Barta's bound for the XY model on a 14-site fragment of the simple cubic lattice

For 14 spins 1/2, H = Σ (SᵢˣSⱼˣ + SᵢʸSⱼʸ) over 20 bonds: 1–2, 1–5, 2–3, 2–9, 3–10, 4–5, 4–8, 5–6, 5–9, 5–12, 6–7, 6–10, 6–13, 7–11, 8–9, 9–10, 10–11, 10–14, 12–13, 13–14. Bound the lowest energy E with total Sᶻ = 0, and the step from E to the lowest energy with Sᶻ = 1.

Bounds are rounded outwards (lower ones down, upper ones up) unless marked “about”, and the stars' minima are rounded down. Errors and the step's range come from the printed bounds.

Rotating the sublattice {2,5,7,8,10,13} by π about z (Marshall) makes every exchange element −1/2, so E ≥ min Hψ/ψ for any ψ > 0 on the 3432 configurations with 7 spins down. If a counts antiparallel bonds, ψ = 1 has Hψ/ψ = −0.5a. As a is at most 18 and averages 20×2×7×7/(14×13) = 140/13, −9 ≤ E ≤ −5.384.

Take ψ = tᵃ with t = 1.15. Exchanging an antiparallel bond's spins adds −½t^(the change in a) to the diagonal energy. The worst configuration at each a:
a | configurations | down spins of the worst | Hψ/ψ
18 | 12 | {1,3,4,6,9,11,12} | −½(t⁻¹ + 2t⁻² + 5t⁻³ + 2t⁻⁴ + 6t⁻⁵ + 2t⁻⁷) ≥ −5.274
17 | 4 | {1,3,5,7,8,10,13} | −½(2t + 3t⁻² + 8t⁻³ + t⁻⁴ + 3t⁻⁵) ≥ −5.946
16 | 32 | {1,3,4,7,9,10,13} | −½(8t⁻¹ + 4t⁻² + 4t⁻³) ≥ −6.306
15 | 84 | {2,3,5,6,8,11,13} | −½(3t + 1 + 4t⁻¹ + 3t⁻² + 4t⁻³) ≥ −6.414
14 | 168 | {1,3,5,6,8,11,13} | −½(4t + 2 + 6t⁻¹ + 2t⁻²) ≥ −6.665
13 | 392 | {2,4,5,6,9,11,13} | −½(6t + 3 + 3t⁻¹ + t⁻²) ≥ −6.633
12 | 460 | {1,3,6,8,10,11,13} | −½(2t³ + 4t + 4 + 2t⁻¹) ≥ −6.691
11 | 664 | {2,4,5,6,7,9,13} | −½(t⁵ + t³ + t² + 4t + 2 + 2t⁻¹) ≥ −6.597
10 | 728 | {2,3,4,6,7,8,13} | −½(4t³ + 2t² + 4t) ≥ −6.665
9 | 444 | {1,3,4,5,7,11,12} | −½(t⁵ + 3t³ + 2t² + 2t + t⁻¹) ≥ −6.195
8 | 304 | {2,3,8…12} | −½(2t⁵ + 2t³ + 2t² + 2t) ≥ −6.005
7 | 92 | {1,4,5,6,7,11,12} | −½(t⁷ + 3t³ + t² + 2t) ≥ −5.423
6 | 44 | {1,4,5,6,7,12,13} | −½(2t⁷ + 2t³ + 2t²) ≥ −5.504
4 | 4 | {1,2,4,5,8,9,12} | −½(2t⁷ + 2t³) ≥ −4.181
So E ≥ −6.691. Raising t worsens the row a = 12, and lowering it a = 14. Numerically, those values of a hold 18% and 12% of the true state's weight.

For comparison, a star of d bonds with Sᶻ = m has its lowest level at −Δ/4 − ½√((d+1)²/4 + (Δ² − 1)m²) if |m| ≤ (d − 1)/2, where Δ = 0 is the zz coupling. Its polarized states, at Δd/4, lie higher. H is the sum of the stars of 2, 3 and 5 bonds around {2,5,7,8,10,13}, with the minima −½√(1.5² − 1×0.5²), −4/4 and −6/4, so E ≥ −2×0.708 − 2×1 − 2×1.5 = −6.416.

The eigenvector certifies −5.84696 ≤ E ≤ −5.84695. Barta's and Rayleigh's bounds, each optimized, with parameters counted after symmetry and errors relative to that upper end:
  tᵃ (1 parameter): −6.671 (14%) and −5.718 (2.2%)
  a factor per bond (10 parameters): −6.353 (8.7%) and −5.791 (0.96%)
  + pairs at distance 2 (27 parameters, 0.1 s): −6.005 (2.7%) and −5.8394 (0.13%)
  + all pairs (42 parameters, 0.4 s): −5.954 (1.8%) and −5.8450 (0.033%)
Rayleigh's best t is about 1.160, and at its unrounded value Barta's bound is about −6.8.

With 6 spins down, such functions give [−5.871, −5.725]. So by them alone the step lies between −5.871 + 5.845 = −0.026 and −5.725 + 5.954 = 0.229, which doesn't even show its sign. That sector's eigenvector certifies [−5.72878, −5.72877], and the two eigenvectors narrow the difference to [0.11817, 0.11819].